Slowest relaxation of a stirred mixture of 3 species

N particles react by
A + B ⇌ B + C, k = 2 forward, 1 back
A + B ⇌ 2C, k = 4 forward, 1 back
A + C ⇌ 2B, k = 1 forward, 2 back
at rates k·nn′/N, or k·n(n − 1)/N for like reactants. Bound the master equation's least nonzero decay rate Δ, over all compositions, as N → ∞.

All bounds are rounded outwards (lower ones down, upper ones up). The percentage width comes from the printed bounds.

Write dp/dt = −Hp/N. Detailed balance holds at A:B:C = 1:1:2, so H is similar to a sum of positive terms hᵢⱼ, one for each pair of particles. Two particles: H = [[6,−1,−2], [−2,1,0], [−4,0,2]] on AB,BC,CC; H = [[1,−4], [−1,4]] on AC,BB; and H = 0 on any other pair. So a pair term has norm at most 7.702.

Upper bounds. The fractions obey a′ = −6ab − ac + 2b² + bc + c², b′ = −4ab + 2ac − 4b² + c², c′ = 10ab − ac + 2b² − bc − 2c². Near an equilibrium, linear observables are eigenfunctions up to an error of order 1/√N, so each nonzero eigenvalue x of the linearized dynamics is at least Δ. Among the species present, its matrix is minus the Jacobian. For absent species it is instead minus the rate matrix of one such particle in that background, which counts as lost when a reaction leaves two of them. For example, by composition A:B:C,
1:0:0 has [[0,0,0], [0,6,0], [0,0,1]], x(x − 1)(x − 6) = 0, so Δ ≤ 1.
1:1:2 has [[4,0,−2], [0,6,−3], [−4,−6,5]]/2, x(2x² − 15x + 24) = 0, so Δ ≤ (15 − √33)/4 ≤ 2.314.

Lower bounds. H² sums products of pair terms that coincide (≥ 0), share one particle (T) or are disjoint (R ≥ 0). If T + tR ≥ κH for n particles and some fixed t, averaging over the n-subsets of N particles gives T + tR(n − 3)/(N − 3) ≥ κH(N − 2)/(n − 2). For large N the left side is at most H², so Δ ≥ κ/(n − 2). For n = 3, κ is the least generalized eigenvalue away from the zero mode. On the class of connected states on which H acts:
AAB,AAC,ABB,ABC,ACC,BBB,BBC,BCC,CCC: H = [[12,0,0,−1,−2,0,0,0,0], [0,2,−4,0,0,0,0,0,0], [0,−2,16,0,0,0,−2,−2,0], [−4,0,0,8,0,−12,0,−2,−6], [−8,0,0,0,4,0,−4,0,0], [0,0,0,−1,0,12,0,0,0], [0,0,−4,0,−2,0,6,0,0], [0,0,−8,−2,0,0,0,4,0], [0,0,0,−4,0,0,0,0,6]], T = [[72,0,0,−13,−16,12,8,2,6], [0,2,−52,0,0,0,8,8,0], [0,−26,176,4,4,0,−30,−24,0], [−52,0,16,54,4,−180,0,−10,−36], [−64,0,16,4,18,0,−20,0,0], [4,0,0,−15,0,96,0,2,6], [16,8,−60,0,−10,0,26,4,0], [8,16,−96,−10,0,24,8,18,0], [16,0,0,−24,0,48,0,0,24]], 4κ⁸ − 120κ⁷ + 1191κ⁶ − 3288κ⁵ − 14156κ⁴ + 91880κ³ − 129855κ² − 14232κ + 42240 = 0, κ = −4.135
That proves nothing.

Lower bounds on Δ as n grows. Knabe's version uses only the n-particle gap ε and the pair term's norm, and the other columns are κ/(n − 2):
n | largest matrix | gap ε of H ≥ | Knabe (ε − 7.702)/(n − 2) | t = 0 | t = 1 | t = 100 | seconds
3 | 9 | 1.259 | none | fails (≈ −4.1) | fails (≈ −4.1) | fails (≈ −4.1) | 0.01
4 | 14 | 2.463 | none | fails (≈ −2.1) | fails (≈ −1.4) | fails (≈ −0.13) | 0.01
5 | 20 | 3.535 | none | fails (≈ −1.3) | fails (≈ −0.59) | 0.714 | 0.01
7 | 35 | 5.551 | none | fails (≈ −0.50) | 0.0663 | 0.960 | 0.02
10 | 65 | 8.583 | 0.110 | fails (≈ −0.014) | 0.430 | 0.987 | 0.03
15 | 135 | 13.6 | 0.453 | 0.328 | 0.655 | 0.9931 | 0.08
25 | 350 | 23.62 | 0.692 | 0.490 | 0.807 | 0.9963 | 0.7

So 0.9963 ≤ Δ ≤ 1, a width of 0.37% of the upper bound. A worst state (uncertified) at n = 25, t = 100 has mean composition 96:≈0:4%, against 100:0:0% for the best equilibrium above.